Effective mass along ∇x from the ground state's density, in a body-centred cubic lattice with space group I4̄3d

In the infinite continuum, H = −∇² + (∇²√ρ)/√ρ has ground state √ρ, where

ρ = 1 − 0.2 C₁
C₁ = sin 3x cos y + cos 3x sin z + cyclic

For small k along ∇x the lowest band is φ|k|². Bound φ = m/m*, which is also a mean-field condensate's superfluid fraction at this density. “+ cyclic” adds the two images, under x → y → z → x, of all the terms before it in its sum.

Bounds are rounded outwards (lower ones down, upper ones up). Percentages come from the printed numbers.

For periodic u, the state √ρ exp(iκ(x + u)) has energy κ²J, where J = ⟨ρ|∇(x + u)|²⟩ is a mean over the cell. The best u is exact to order κ², so φ = min J. Subdividing the cell proves 0.39 ≤ ρ ≤ 1.61, so φ ≥ 0.39. By Cauchy–Schwarz, any conserved current also gives a lower bound. A uniform one gives φ ≥ 1/⟨1/ρ⟩ ≥ 0.93, and straight streamlines (Leggett) the mean of each line's harmonic mean, φ ≥ 0.95. At fixed x, ρ averages to 1, so no u(x) improves on φ ≤ 1.

Any u has a residual r = ∇·ρ∇(x + u), and correcting it would lower J by exactly ⟨r (−∇·ρ∇)⁻¹ r⟩. Replacing ρ there by its extremes puts the minimum between J − R/0.39 and J − R/1.61, where R = ⟨r (−∇²)⁻¹ r⟩. These 18 waves are needed, with −∇²f = tf:

wave | t | mean square
f₁ = cos 3x cos y − sin 3x sin z | 10 | 1/2
f₂ = cos x cos 3y − sin x sin 3z | 10 | 1/2
f₃ = sin 2x cos 2y + sin 2x cos 2z | 8 | 1/2
f₄ = cos 3x sin 2y cos z + sin 3x sin y sin 2z | 14 | 1/4
f₅ = cos 2x cos 3y sin z − cos 2x cos y sin 3z | 14 | 1/4
f₆ = sin x sin 3y sin 2z + cos x sin 2y cos 3z | 14 | 1/4
f₇ = sin 4x cos 2y − sin 4x cos 2z | 20 | 1/2
f₈ = sin 2x cos 4y − sin 2x cos 4z | 20 | 1/2
f₉ = sin 3x sin 3y sin 2z − cos 3x sin 2y cos 3z | 22 | 1/4
f₁₀ = cos 2x cos 3y sin 3z | 22 | 1/8
f₁₁ = cos 4x cos 3y sin z + cos 4x cos y sin 3z | 26 | 1/4
f₁₂ = cos 3x sin 4y cos z − sin 3x sin y sin 4z | 26 | 1/4
f₁₃ = cos x sin 4y cos 3z − sin x sin 3y sin 4z | 26 | 1/4
f₁₄ = sin 4x cos 4y + sin 4x cos 4z | 32 | 1/2
f₁₅ = cos 6x cos y sin z | 38 | 1/8
f₁₆ = cos x sin 6y cos z − sin x sin y sin 6z | 38 | 1/4
f₁₇ = sin 6x cos 2y + sin 6x cos 2z | 40 | 1/2
f₁₈ = sin 2x cos 6y + sin 2x cos 6z | 40 | 1/2

∇x·∇C₁ = 3 f₁ + f₂. So u = 0 has r = −0.6 f₁ − 0.2 f₂ and R = 0.6²×(1/2)/10 + 0.2²×(1/2)/10 ≈ 0.02000, giving 0.948 ≤ φ ≤ 0.988, which gains nothing from below. Next vary u in f₁ and f₂.

−∇·(C₁∇f₁) = −f₃ + (7/2) f₄ − (7/2) f₅ + (5/2) f₇ − (5/2) f₈ − (11/2) f₉ + (13/2) f₁₁ + (13/2) f₁₂ + 4 f₁₄ + 19 f₁₅ + 5 f₁₇
−∇·(C₁∇f₂) = f₃ + (7/2) f₅ − (7/2) f₆ + (5/2) f₇ + (5/2) f₈ + 11 f₁₀ + (13/2) f₁₁ + (13/2) f₁₃ + 4 f₁₄ + (19/2) f₁₆ + 5 f₁₈

With coefficients c₁ and c₂, J = 1 + 0.6 c₁ + 0.2 c₂ + 5 c₁² + 5 c₂². Near its minimum, u = −0.06 f₁ − 0.02 f₂ has J ≈ 0.98000 and
r = 0.008 f₃ − 0.042 f₄ + 0.028 f₅ + 0.014 f₆ − 0.04 f₇ + 0.02 f₈ + 0.066 f₉ − 0.044 f₁₀ − 0.104 f₁₁ − 0.078 f₁₂ − 0.026 f₁₃ − 0.064 f₁₄ − 0.228 f₁₅ − 0.038 f₁₆ − 0.06 f₁₇ − 0.02 f₁₈.
Then R ≈ 0.000627 (its largest parts being 27% from f₁₅, 17% from f₁₁ and 10% from f₁₄), so 0.9783 ≤ φ ≤ 0.9797. The best u has the symmetry of ∇x·∇ρ, and all such waves up to a cutoff give:

symmetrized waves in u | J ≤ | φ ≥ | φ ≤ | width/(1 − φ) | time
10 with t ≤ 10 | 0.9800 | 0.9783 | 0.9797 | 6.8% | 1 ms
23 with t ≤ 20 | 0.9799 | 0.9785 | 0.9796 | 5.3% | 2 ms
53 with t ≤ 34 | 0.97960 | 0.97893 | 0.97944 | 2.5% | 2 ms
117 with t ≤ 56 | 0.979324 | 0.979289 | 0.979316 | 0.13% | 3 ms
261 with t ≤ 98 | 0.9793092 | 0.9793069 | 0.9793087 | 0.0087% | 8 ms
443 with t ≤ 142 | 0.97930831 | 0.97930793 | 0.97930822 | 0.0014% | 15 ms

So 1.02112897 ≤ m*/m ≤ 1.02112928. Second order in ρ − 1 gives 1 − 0.02000, which is provably too high, by about 3.3% of 1 − φ.

Changing the modulation gives:

ρ | second order | certified φ
1 − 0.1 C₁ | 0.9950 | [0.9949, 0.9950]